Raising a lower bound one operator at a time: 6 electrons in 4 orbitals of the acetaldehyde enolate with its C1–C2 bond stretched to 1.60 Å

The acetaldehyde enolate (C₂H₃O⁻, SMILES C=C[O-], with its heavy atoms numbered from the left), with its C1–C2 bond stretched from 1.35 to 1.60 Å. It lies in the xy plane. We keep 6 electrons in 4 localized RHF/cc-pVDZ orbitals, and freeze the other 18. Filled in the mean field: 1 = σ(C1–C2), 2 = p(O), 3 = πz(C1–C2). Empty: 4 = σ*(C1–C2).

Let a_p and b_p remove an up and a down electron from orbital p, and E_pq = a_p†a_q + b_p†b_q. Then H = Σ h_pq E_pq + ½ Σ (pq|rs) (E_pq E_rs − δ_qr E_ps) is defined by these rounded integrals, with h_pq = h_qp and (pq|rs) = (qp|rs) = (rs|pq). Any others are set to zero. That can drop small repulsion integrals. With that and the rounding, this H is only a model of the active space. Energies are in millihartree.
h11 = −2560, h22 = −1978, h33 = −1808, h44 = −1728, h12 = −52, h14 = 29, h24 = 40
(11|11) = 674, (11|22) = 287, (11|33) = 448, (11|44) = 617, (22|22) = 730, (22|33) = 227, (22|44) = 305, (33|33) = 440, (33|44) = 445, (44|44) = 616
(12|12) = 4, (13|13) = 47, (14|14) = 150, (24|24) = 18, (34|34) = 24
(11|12) = −11, (11|14) = −17, (11|24) = −38, (22|12) = 16, (22|14) = −51, (22|24) = 67, (33|12) = −12, (33|14) = 53, (33|24) = −26, (44|12) = −9, (44|14) = −4, (44|24) = −35
(12|14) = −17, (12|24) = 2, (13|23) = −3, (13|34) = 14, (14|24) = −7, (23|34) = −3

E₀ is the lowest energy of this finite-basis H for 6 electrons with total spin 0. ⟨H⟩ is linear in the moments γ_pq = ⟨E_pq⟩ and Γ(pq|rs) = ⟨E_pq E_rs⟩ − δ_qr γ_ps, the spin-free one- and two-electron reduced density matrices (RDMs). As H is real, we can take the state to be real, with γ_pq = γ_qp and Γ(pq|rs) = Γ(rs|pq) = Γ(qp|sr). Minimizing ⟨H⟩ over all values of the moments that meet a chosen set of necessary conditions is a semidefinite program, and gives a lower bound (the variational 2-RDM method, or bootstrap).

Our operators are the excitations E_pq, the triplet excitations M_pq = √6 b_p†a_q, the singlet pairs S_pq = b_q a_p + b_p a_q, the triplet pairs T_pq = √6 a_q a_p, the hole pairs S† and T†, and c_p = √2 a_p and c†. The square roots only clear fractions. Averaging a state over all directions of its spin leaves γ and Γ unchanged, so we always do so, for trial states too. Then γ and Γ determine the averages of our operators' products. Normal ordering gives
⟨E_pq†E_rs⟩ = δ_pr γ_qs + Γ(qp|rs)
⟨M_pq†M_rs⟩ = 3δ_pr γ_qs − Γ(qp|rs) − 2Γ(qs|rp)
⟨S_pq†S_rs⟩ = Γ(pr|qs) + Γ(ps|qr)
⟨T_pq†T_rs⟩ = Γ(pr|qs) − Γ(ps|qr)
⟨c_p†c_q⟩ = γ_pq
For holes, replace γ_pq by 2δ_pq − γ_pq, and add 2δ_pq w_rs + 2δ_rs w_pq − δ_ps w_rq − δ_rq w_ps to each Γ(pq|rs), where w = δ − γ.

The N-representability conditions that we impose are:
- Sum rules, two for the number of electrons and one for the total spin: R = Σ γ_pp − 6, R_pq = Σ_r Γ(pq|rr) − 5γ_pq and V_pq = Σ_r Γ(pr|rq) + γ_pq are zero.
- Box bounds: 0 ≤ γ_pp ≤ 2, 0 ≤ Γ(pp|qq) ≤ 4, and any other γ is within ±1 and Γ within ±2.
- ⟨A†A⟩ ≥ 0 for each single operator A above.
- The square O†O has ⟨O†O⟩ ≥ 0 for every real combination O of the operators in a chosen basis, so that their moment matrix ⟨A†B⟩ is positive semidefinite. It has a block for each type of operator, and the constant 1 counts as type E. Complete blocks give the P (S, T), Q (S†, T†) and G (E, M) conditions. With only two holes, Q alone would already be exact.

This H is small enough to diagonalize, so we do that first. To make a trial state, we take the main kets of the exact lowest state, and optimize and round their amplitudes. This trial state, which we don't normalize, gives an upper bound. In its kets, pq creates the singlet pair a_p†b_q† + a_q†b_p†, and pp creates a_p†b_p†.
ψ = 500|11 22 33⟩ − 44|22 33 44⟩ − 9|11 22 44⟩ − 4|11 33 44⟩ − 4|12 33 44⟩
Its energy is U ≈ −7115.987, and its correlation energy, counted from its first ket, is 14.0. The orbitals hold 1.98, 2.00, 2.00 and 0.02 electrons. By the gap we mean U minus the lower bound, and by a gain or loss a rise or fall of the lower bound. We also solve with complete blocks beforehand, and use that bound and E₀ to judge our progress and decide when to stop.

We start with the operators that act on a single orbital:
Complete blocks: c, c†
Block E: 1, E11, E22, E33, E44
Block M: M11, M22, M33, M44
Block S: S11, S22, S33, S44
Block S†: S11†, S22†, S33†, S44†
The bound is then −8489.

At each step we look for single operators or small groups that would rule out the current minimizer, and shortlist them, mainly by cheap estimates that use ψ. We try each candidate by solving again, and keep the one that raises the bound most per operator. Those that we show or work through are picked afterwards: the winner, and a sample that favours large gains and violations. Choices are made before rounding, and ties or very near ties are broken arbitrarily. Gains, losses and computed bounds follow from the rounded gaps, so a very small gain or loss shows as zero. Moments, matrix entries, weights and other diagnostics are each rounded from unrounded values, so they can disagree in the last digits, or show as zero when small. Numbers are computed in floating point unless they are called proved. Proved bounds are rounded outwards, and the windows between them come from the printed numbers, as do percentages. By the minimizer we mean the optimal moments, taken near their analytic centre if they aren't unique.

The dual solution is a certificate: it writes ⟨H⟩ as the bound plus nonnegative terms, such as weighted squares. A term's slack is its value in ψ, so the slacks add up to the gap and show where the bound, or ψ, falls short. In a tight certificate, an operator's square can therefore have a large weight only if the operator nearly annihilates ψ. A certificate's split into squares isn't unique, so squares that we quote in different places can come from different splits.

Step 1. The gap is 1373. We try 23 candidates, and show 13.
Terms with most slack, taking at most one from each block: 204(2 + Γ(22|24)) has 408; 120(2 + Γ(14|33)) has 240; 88(2 − Γ(14|22)) has 176.
(a) The minimizer has Γ(22|24) = −2 (0.00 in ψ; coefficient 134 in ⟨H⟩, counting every term with this moment), γ22 = 1.98, γ24 = 0.20, γ44 = 0.04, Γ(22|22) = 1.96, Γ(22|44) = 0.05 and Γ(24|42) = 0.00. For O = S22† + S24†,
⟨O†O⟩ = [4 − 4γ22 + 2Γ(22|22)] + [2 − γ22 − γ44 + Γ(22|44) + Γ(24|42)] + 2[2Γ(22|24) − 2γ24] = 0.00 + 0.03 − 8.80 = −8.77, against less than 0.01 in ψ.
Adding S24† would constrain Γ(22|24), Γ(12|14) and Γ(23|43), whose box-bound terms have slack 408 + 68 + 12 = 488. It gains 504.
(b) For O = M22 − M24,
⟨O†O⟩ = [3γ22 − 3Γ(22|22)] + [3γ44 − 2Γ(22|44) − Γ(24|42)] − 2[3γ24 − 3Γ(22|24)] = 0.06 + 0.02 − 13.20 = −13.12, against less than 0.1 in ψ.
Adding M24 would constrain Γ(22|24), Γ(11|24), Γ(12|41) and Γ(23|34), whose box-bound terms have slack 408 + 48 + 32 + 24 = 512. It gains 508.
Gains from other candidates: E12 → 127; E14 → 467; E14 and E21 → 662; E41 → 433; M12 → 123; M14 → 124; M21 → 123; M41 → 123; M42 → 420; S24 → 420; S14† → 116.
We keep M24, which moves an electron from σ*(C1–C2) to p(O) and flips its spin. Since M24 puts an electron into the nearly full p(O), it nearly annihilates ψ, and its square averages to only 0.0008 there. The new certificate has M24 in the square of M22 − 0.21 M11 − 0.19 M24 + …, with weight 178, and its cross terms with M24 supply −28 of the coefficient −34 of Γ(12|41) in ⟨H⟩.

Step 2. The gap is 865. We try 22 candidates.
Terms with most slack: 118(2 + Γ(14|33)) has 236; 90(2 − Γ(14|22)) has 180.
The off-diagonal moments that lower the minimizer's energy most, relative to ψ, are Γ(14|33) = −2 (0.00 in ψ; coefficient 106 in ⟨H⟩), Γ(14|22) = 2 (0.00 in ψ; coefficient −102 in ⟨H⟩), Γ(11|24) = 2 (0.00 in ψ; coefficient −76 in ⟨H⟩) and Γ(11|14) = 2 (0.00 in ψ; coefficient −34 in ⟨H⟩).
As a check, we then solve for each operator not yet in block E, with these gains: E12 → 128; E13 → 0; E14 → 468; E21 → 128; E23 → 0; E24 → 20; E31 → 0; E32 → 0; E34 → 0; E41 → 438; E42 → 19; E43 → 0.
And for each not yet in block M: M12 → 132; M13 → 0; M14 → 131; M21 → 211; M23 → 0; M31 → 0; M32 → 0; M34 → 0; M41 → 151; M42 → 0; M43 → 0.
And for each not yet in block S: S12 → 76; S13 → 0; S14 → 115; S23 → 0; S24 → 79; S34 → 0.
And for each not yet in block S†: S12† → 156; S13† → 0; S14† → 117; S23† → 0; S24† → 80; S34† → 0.
The best of these is also the best of our candidates. We keep E14, which moves an electron from σ*(C1–C2) to σ(C1–C2). Since E14 puts an electron into the nearly full σ(C1–C2), it nearly annihilates ψ, and its square averages to only 0.015 there. The new certificate has E14 in the square of E33 + 0.37 E44 + 0.35 E14 − 2.5 + …, with weight 296.

Step 3. The gap is 397. We try 22 candidates, and show 10.
Terms with most slack: 54(2 + Γ(12|22)) has 108; 34(2 − Γ(12|14)) has 68.
(a) The minimizer has Γ(12|14) = 2 (0.00 in ψ; coefficient −34 in ⟨H⟩), γ11 = 1.98, γ44 = 0.02, Γ(12|21) = −1.98 and Γ(14|41) = 0.00. For O = E14 − E21,
⟨O†O⟩ = [γ44 + Γ(14|41)] + [γ11 + Γ(12|21)] − 2Γ(12|14) = 0.02 + 0.00 − 4.00 = −3.98, against 0.02 in ψ.
Adding E21 would constrain Γ(12|22), Γ(12|14), Γ(12|33) and Γ(12|44), whose box-bound terms have slack 108 + 68 + 16 + 4 = 196. It gains 196.
(b) The minimizer has Γ(12|22) = −2 (0.00 in ψ; coefficient 32 in ⟨H⟩), γ12 = 0.00, γ22 = 2.00, Γ(11|22) = 3.96 and Γ(22|22) = 2.00. For O = M21 − M22,
⟨O†O⟩ = [3γ11 − 2Γ(11|22) − Γ(12|21)] + [3γ22 − 3Γ(22|22)] − 2[3γ12 − 3Γ(12|22)] = 0.00 + 0.00 − 12.00 = −12.00, against 0 in ψ.
Adding M21 would constrain Γ(12|22), Γ(12|24), Γ(14|42), Γ(12|33) and Γ(12|44), whose box-bound terms have slack 108 + 24 + 16 + 16 + 4 = 168. It gains 172.
(c) The minimizer has Γ(14|24) = 2 (0.02 in ψ; coefficient −14 in ⟨H⟩), Γ(11|44) = 0.01, Γ(22|44) = 0.04 and Γ(24|42) = −0.02. For O = M24 + 0.6 M41,
⟨O†O⟩ = [3γ44 − 2Γ(22|44) − Γ(24|42)] + 0.36[3γ11 − 2Γ(11|44) − Γ(14|41)] − 3.6Γ(14|24) = 0.00 + 2.13 − 7.20 = −5.07, against 2.1 in ψ.
Adding M41 would constrain Γ(14|24), Γ(12|24) and Γ(13|34), whose box-bound terms have slack 28 + 24 + 24 = 76. It gains 74.
Gains from other candidates: M12 → 132; S12 → 76; S12† → 156; S14† and S24† → 152; S24† → 80; T12†, T14† and T24† → 68; T13†, T23† and T34† → 68.
We keep E21, which moves an electron from σ(C1–C2) to p(O).

Step 4. The gap is 201.1. We try 22 candidates, and show 12.
Slack in each block or other part of the certificate, leaving out any that rounds to zero: box bounds 200, E 1.
Terms with most slack: 28(2 + Γ(13|43)) has 56; 14(2 − Γ(14|24)) has 28; 12(2 + Γ(13|34)) has 24.
(a) The minimizer has Γ(14|24) = 2 (0.02 in ψ; coefficient −14 in ⟨H⟩), γ11 = 1.98, γ44 = 0.02, Γ(11|44) = 0.00, Γ(14|41) = 0.00, Γ(22|44) = 0.04 and Γ(24|42) = −0.02. For O = M24 + 0.6 M41,
⟨O†O⟩ = [3γ44 − 2Γ(22|44) − Γ(24|42)] + 0.36[3γ11 − 2Γ(11|44) − Γ(14|41)] − 3.6Γ(14|24) = 0.00 + 2.14 − 7.20 = −5.06, against 2.1 in ψ.
Adding M41 would constrain Γ(14|24), Γ(13|34) and Γ(12|24), whose box-bound terms have slack 28 + 24 + 24 = 76. It gains 74.5.
(b) The minimizer has Γ(12|24) = 2 (0.00 in ψ; coefficient 4 in ⟨H⟩), γ14 = 0.00 and Γ(12|21) = −1.98. For O = E21 − E24,
⟨O†O⟩ = [γ11 + Γ(12|21)] + [γ44 + Γ(24|42)] − 2[γ14 + Γ(12|24)] = 0.00 + 0.00 − 4.00 = −4.00, against less than 0.01 in ψ.
Adding E24 would constrain Γ(12|24), Γ(11|24) and Γ(24|33), whose box-bound terms have slack 24 + 11 + 9 = 44. It gains 83.8.
Gains from other candidates: E12 → 20.0; E42 → 52.4; M12 → 24.2; M13, M23 and M34 → 83.7; M13, M32 and M34 → 87.8; M14 → 64.2; M21 → 64.1; M23 and M34 → 12.0; S14 → 62.3; S14† → 64.2.
We keep E24, which moves an electron from σ*(C1–C2) to p(O). The new certificate has E24 in the square of E24 − 0.28 E21 − 0.2 E11 + 0.58 + …, with weight 43, and its cross terms with E24 supply −17 of the coefficient −76 of Γ(11|24) in ⟨H⟩.

Step 5. The gap is 117.3. We try 23 candidates, and show 9.
Slack by part: box bounds 116, E 1.
Terms with most slack: 28(2 + Γ(13|43)) has 56; 14(2 − Γ(14|24)) has 28.
(a) The minimizer has Γ(13|43) = −2 (0.00 in ψ; coefficient 28 in ⟨H⟩), γ33 = 2.00, γ44 = 0.02, Γ(11|33) = 3.96, Γ(13|31) = −1.98, Γ(33|44) = 0.04 and Γ(34|43) = −0.02. For O = M13 − M34,
⟨O†O⟩ = [3γ33 − 2Γ(11|33) − Γ(13|31)] + [3γ44 − 2Γ(33|44) − Γ(34|43)] + 6Γ(13|43) = 0.06 + 0.00 − 12.00 = −11.94, against less than 0.1 in ψ.
Adding M13 and M34 would constrain Γ(13|43), whose box-bound term has slack 56. They gain 55.8, though neither helps alone.
(b) The minimizer has Γ(12|42) = −2 (0.00 in ψ; coefficient 4 in ⟨H⟩), γ11 = 1.98, γ22 = 2.00, Γ(11|44) = 0.01, Γ(14|41) = 0.00 and Γ(22|22) = 2.00. For O = S14† + S22†,
⟨O†O⟩ = [2 − γ11 − γ44 + Γ(11|44) + Γ(14|41)] + [4 − 4γ22 + 2Γ(22|22)] + 4Γ(12|42) = 0.01 + 0.00 − 8.00 = −7.99, against less than 0.01 in ψ.
Adding S14† would constrain Γ(13|43) and Γ(12|42), whose box-bound terms have slack 56 + 8 = 64. It gains 64.1.
(c) The minimizer has Γ(33|33) = 2.00. For O = S14 + 0.6 S33,
⟨O†O⟩ = [Γ(11|44) + Γ(14|41)] + 0.72Γ(33|33) + 2.4Γ(13|43) = 0.01 + 1.44 − 4.80 = −3.35, against 1.4 in ψ.
Adding S14 would constrain Γ(13|43) and Γ(12|42), whose box-bound terms have slack 56 + 8 = 64. It gains 62.1.
Gains from other candidates: E42 → 34.4; M12 → 8.3; M13, M23 and M34 → 67.8; M23 and M31 → 12.0; S12 → 32.1; S24 → 11.7.
We keep S14†, which puts a singlet pair into σ(C1–C2) and σ*(C1–C2). The new certificate has S14† in the square of S14† + 0.016 S33† + …, with weight 437, and its cross terms with S14† supply all of the coefficient 28 of Γ(13|43) in ⟨H⟩.

Step 6. The gap is 53.2. We try 22 candidates, and show 8.
Slack by part: box bounds 52, E 1.
(a) The minimizer has Γ(14|24) = 2 (0.02 in ψ; coefficient −14 in ⟨H⟩), γ11 = 1.98, γ44 = 0.02, Γ(11|44) = 0.01, Γ(14|41) = 0.00, Γ(22|44) = 0.04 and Γ(24|42) = −0.02. For O = M24 + 0.6 M41,
⟨O†O⟩ = [3γ44 − 2Γ(22|44) − Γ(24|42)] + 0.36[3γ11 − 2Γ(11|44) − Γ(14|41)] − 3.6Γ(14|24) = 0.00 + 2.13 − 7.20 = −5.07, against 2.1 in ψ.
Adding M41 would constrain Γ(14|24), whose box-bound term has slack 28. It gains 27.5.
(b) For O = E24 − 0.6 E41,
⟨O†O⟩ = [γ44 + Γ(24|42)] + 0.36[γ11 + Γ(14|41)] − 1.2Γ(14|24) = 0.00 + 0.71 − 2.40 = −1.69, against 0.70 in ψ.
Adding E41 would constrain Γ(14|24), whose box-bound term has slack 28. It gains 28.5.
(c) The minimizer has Γ(13|23) = 2 (0.00 in ψ; coefficient −6 in ⟨H⟩) and Γ(23|43) = 2 (0.00 in ψ; coefficient −6 in ⟨H⟩). For A = M23, B = M31 and C = M34,
⟨A†A⟩ = 3γ33 − 2Γ(22|33) − Γ(23|32) = 0.00
⟨A†B⟩ = −3Γ(13|23) = −6, ⟨B†B⟩ = 3γ11 − 2Γ(11|33) − Γ(13|31) = 0.01
⟨A†C⟩ = −3Γ(23|43) = −6, ⟨B†C⟩ = 3γ14 − Γ(13|34) − 2Γ(14|33) = 0.03, ⟨C†C⟩ = 3γ44 − 2Γ(33|44) − Γ(34|43) = 0.01
So O = A + 0.7B + 0.7C has ⟨O†O⟩ = −17, against less than 0.1 in ψ.
Adding M23, M31 and M34 would constrain Γ(13|23) and Γ(23|43), whose box-bound terms have slack 12 + 12 = 24. They gain 24.5, though none of them helps alone.
Gains from other candidates: E23 and E31 → 12.0; E23, E31 and E34 → 24.3; E23 and E34 → 12.0; S12 → 32.2; S12† → 40.0.
We keep S12†, which puts a singlet pair into σ(C1–C2) and p(O). To see why S12† and S44† go together, note that S12†|12 33 44⟩ = −S44†|11 22 33⟩. These kets have amplitudes −4 and 500 in ψ, so they cancel in S12† − 0.008 S44†. Its square averages to 0 in ψ, against 0.00025 for S12† alone. The new certificate has S12† in the square of S12† − 0.08 S14† − 0.04 S11† − 0.011 S44† + …, with weight 323, and its cross terms with S12† supply all of the coefficient −14 of Γ(14|24) in ⟨H⟩.

In tables, O combines the new operators, and perhaps some already in the basis, so that its square has a negative average at the minimizer.

Step 7. The gap is 13.16. We try 22 candidates, and show 5.
Slack by part: box bounds 12.0, E 0.8, S† 0.3, c† 0.1.
Terms with most slack: 6.0(2 − Γ(23|43)) has 12.0.
Off the diagonal, the energy is lowered most by Γ(23|43) = 2 (0.00 in ψ; coefficient −6 in ⟨H⟩), Γ(14|22) = 0.016 (0.000 in ψ; coefficient −102 in ⟨H⟩) and Γ(14|14) = −0.184 (−0.175 in ψ; coefficient 150 in ⟨H⟩).
add | O | ⟨O†O⟩ | in ψ | gain
E23, E34 | E23 − E34 | −4.0 | <0.01 | 11.99
E32, E43 | E32 − 0.6 E43 | −1.7 | 0.71 | 11.55
M23, M34 | M23 + M34 | −12 | <0.1 | 11.99
S24 | S24 − 0.6 S33 | −3.3 | 1.5 | 11.66
S24† | S24† − S33† | −8.0 | <0.01 | 12.10
We keep S24†, which puts a singlet pair into p(O) and σ*(C1–C2). The new certificate has S24† in the square of S22† − 0.35 S12† + 0.26 S24† − 0.02 S33† + …, with weight 289, and its cross terms with S24† supply all of the coefficient −6 of Γ(23|43) in ⟨H⟩.

If a square averages to −v at the minimizer, forcing it up to zero should raise the bound by about kv²/2, where k is its stiffness. A new operator often gains more than that, since it allows other squares too. One extra solve gives the stiffness of every square: 1/k = gᵀ(∇²Φ)⁻¹g, where g is the gradient of that average with respect to the independent moments, and Φ = −μ Σ log det is the interior-point solver's barrier, summed over the blocks and scalar inequalities, at the central path's point with μ = gap/200. These estimates can be a poor guide, so we leave them out at steps where box bounds account for much of the gap, and out of a step's table, or its set of worked examples, if that has an estimate far above the gap.

Step 8. The gap is 1.060. We try 19 candidates, and show 6.
Slack by part: E 0.74, S† 0.25, c† 0.07.
Terms with most slack: the square of E33 + 0.49 E14 − 0.11 E21 − 2.15 + … with weight 160 has 0.73; the square of S33† + 0.84 S11† + 0.76 S22† + 0.5 S12† + … with weight 92 has 0.25.
(a) The minimizer has Γ(13|34) = −0.020 (0.000 in ψ; coefficient 28 in ⟨H⟩) and γ14 = 0.011 (0.000 in ψ; coefficient 58 in ⟨H⟩). For A = S13† and B = S34†,
⟨A†A⟩ = 2 − γ11 − γ33 + Γ(11|33) + Γ(13|31) = 0
⟨A†B⟩ = −γ14 + Γ(13|34) + Γ(14|33) = −0.018, ⟨B†B⟩ = 2 − γ33 − γ44 + Γ(33|44) + Γ(34|43) = 0
So O = A + B has ⟨O†O⟩ = −0.036, against 0 in ψ.
Adding S13† and S34† would give the enlarged matrix the lowest eigenvalue −0.018, whose eigenvector's square has stiffness 6500, which suggests a gain of 1.1, except that a gain can't exceed the gap. They gain 0.905, though neither helps alone.
(b) The minimizer has Γ(14|22) = 0.022 (0.000 in ψ; coefficient −102 in ⟨H⟩). For A = E14, B = E22, C = E33 and D = E41,
⟨A†A⟩ = γ44 + Γ(14|41) = 0.0170
⟨A†B⟩ = Γ(14|22) = 0.0223, ⟨B†B⟩ = γ22 + Γ(22|22) = 3.999
⟨A†C⟩ = Γ(14|33) = 0.0132, ⟨B†C⟩ = Γ(22|33) = 3.994, ⟨C†C⟩ = γ33 + Γ(33|33) = 3.995
⟨A†D⟩ = Γ(14|14) = −0.183, ⟨B†D⟩ = Γ(14|22) = 0.022, ⟨C†D⟩ = Γ(14|33) = 0.013, ⟨D†D⟩ = γ11 + Γ(14|41) = 1.98
So O = A − 0.6B + 0.6C + 0.1D has ⟨O†O⟩ = −0.010, against 0.0010 in ψ.
Adding E41 would give eigenvalue −0.0088 and stiffness 43000, so we expect 1.7, except that a gain can't exceed the gap. It gains 0.901.
(c) The minimizer has Γ(14|44) = 0.0086 (0.000 in ψ; coefficient −8 in ⟨H⟩), Γ(11|44) = 0.0057, Γ(14|41) = −0.0028 and Γ(44|44) = 0.020. For O = S14 − 0.4 S44,
⟨O†O⟩ = [Γ(11|44) + Γ(14|41)] + 0.32Γ(44|44) − 1.6Γ(14|44) = 0.0029 + 0.0064 − 0.0138 = −0.0045, against 0.0061 in ψ.
Adding S14 would give eigenvalue −0.018 and stiffness 7000, so we expect 1.1, except that a gain can't exceed the gap. It gains 0.866.
Gains from other candidates: M14 → 0.741; M14 and M41 → 1.023; S13† and S23† → 0.139.
We keep E41, which moves an electron from σ(C1–C2) to σ*(C1–C2). Note that E14|22 33 44⟩ = E41|11 22 33⟩. These kets have amplitudes −44 and 500 in ψ, so they cancel in E14 + 0.088 E41. Its square averages to 0.00013 in ψ, against 0.015 for E14 alone. The new certificate has E41 in the square of E14 − 0.76 E21 + 0.09 E41 − 1.21 + …, with weight 235, and its cross terms with E41 supply 41 of the coefficient 150 of Γ(14|14) in ⟨H⟩.

With 8 operators added, the bound is −7116.146 and the gap is 0.159. We stop here, because little is left to gain in this way.

To judge what completing one block would gain, we can add up kv²/2 over the negative eigenvectors that it would have at the last minimizer:
block | lowest eigenvalue | Σ kv²/2 | gain
E | −0.0027 | 0.19 | 0.151
M | −0.0074 | 0.38 | 0.151
S | −0.00016 | 0.001 | 0.002
S† | −0.0026 | 0.11 | 0.125
T | 0.0030 | 0 | 0.000
T† | −0.0029 | 0.003 | 0.106
Completing every block, which gives all of P, Q and G, would leave a gap of 0.008. Adding the T1 and T2 conditions as well, ⟨O†O + OO†⟩ ≥ 0 for every cubic O, would leave 0.008.

A cheaper search takes the candidate with the highest score per operator at each step, without trying the others. Let −v be the lowest eigenvalue that the candidate's block would have at the minimizer, and s the average in ψ of that eigenvector's square. To offset the factors √6, we divide the violations in blocks M, T and T† by 3 before comparing them. From the same start, each score picks up to 8 operators, and stops sooner if it finds no candidate that fits. These are its picks, and the gap after each:
By the violation v: S24† → 869; S12† → 663; S14† → 406; E14 → 37.1; E24 → 1.189; S14 → 0.873; M24 → 0.789; E41 → 0.174.
By the relative violation v/(v + s): M21 → 1250; M24 → 654; S24† → 574; S14† → 242.9; E24 → 222.9; E21 → 87.0; M14 → 40.2; S12† → 0.201.
By their product v²/(v + s): S24† → 869; S14† → 744; S12† → 406; E14 → 37.1; E24 → 1.189; S14 → 0.873; M24 → 0.789; E41 → 0.174.
The search above left 0.159 after 8 operators.

For a proof in whole numbers, we take the conditions that we chose, and leave out operators or split blocks wherever that loses little. We then search for whole numbers near their sum-of-squares certificate for 40⟨H⟩, by lattice reduction and simulated annealing. Each Gram matrix Z below is given by its lower triangle. It is positive semidefinite, since in Gaussian elimination no pivot is negative, and a zero pivot has only zeros beside it, and so Σ Z_AB ⟨A†B⟩ ≥ 0.

1: 10224
E14: −8828 10185
E21: 7384 −6058 7116
E33: −4326 3969 −3214 1870
E44: −1760 1291 −1404 724 342
E24: −1084 1530 −634 490 133 341
E11: −786 445 −478 293 156 52 100
E41: −768 890 −518 345 111 134 39 78
Pivots: 10224, 2562, 1744, 10, 7.6, 46, 0, 0.13

M44: 964
M24: 147 101
Pivots: 964, 79

S22†: 12346
S12†: −987 12215
S11†: 40 −1288 11597
S33†: 0 −60 470 10057
S14†: 40 −42 235 280 7611
S24†: 2165 154 2689 −60 −1690 4155
S44†: 180 −207 1055 240 36 279 103
Pivots: 12346, 12136, 11461, 10038, 7599, 2719, 0.08

c2†: 11596
c1†: 1914 325
Pivots: 11596, 9.1

Single squares, with |O|² = O†O: 7916|S34†|² + 16197|S23†|² + 21106|S13†|² + 3226|T34†|² + 5170|T14†|²
Sum rules: 12563 R + 1286 R11 + 5468 R12 − 4388 R14 − 2021 R22 − 3060 R24 − 5058 R33 + 10268 R44 − 11100 V11 − 240 V12 + 1120 V14 − 8071 V22 − 240 V24 − 8126 V33 + 4396 V44
Subtract the averages of all these from 40⟨H⟩. For example, these coefficients of 40⟨H⟩ split as follows:
γ12: −4160 = 14768 (E) + 12480 (S†) − 3828 (c†) − 27580 (sum rules)
Γ(12|21): 160 = 7116 (E) + 12215 (S†) − 19171 (sum rules)
Γ(13|13): 1880 = 1880 (S†)
Γ(13|31): 1880 = 21106 (single squares) − 19226 (sum rules)
Γ(14|14): 6000 = 1780 (E) + 4220 (S†)
Γ(14|24): −560 = 268 (E) − 828 (S†)
Γ(24|24): 720 = 720 (S†)
Γ(24|42): 720 = 341 (E) − 101 (M) + 4155 (S†) − 3675 (sum rules)
Γ(34|34): 960 = 960 (S†)
Γ(34|43): 960 = 4690 (single squares) − 3730 (sum rules)
The remainder is −283876 − 170γ22 − 140γ33 + 33Γ(11|44) − 38Γ(22|33), which by the box bounds is at least −284648.
So E₀ ≥ −284648/40. The computed bound was −7116.146, so this shorter proof gives up 0.054.

With the trial state, we have proved −7116.200 ≤ E₀ ≤ −7115.986, a window of 0.214, or 1.5% of ψ's correlation energy. Our earlier diagonalization gave E₀ ≈ −7115.995, so the lower bound is off by 0.205 and the upper by 0.009.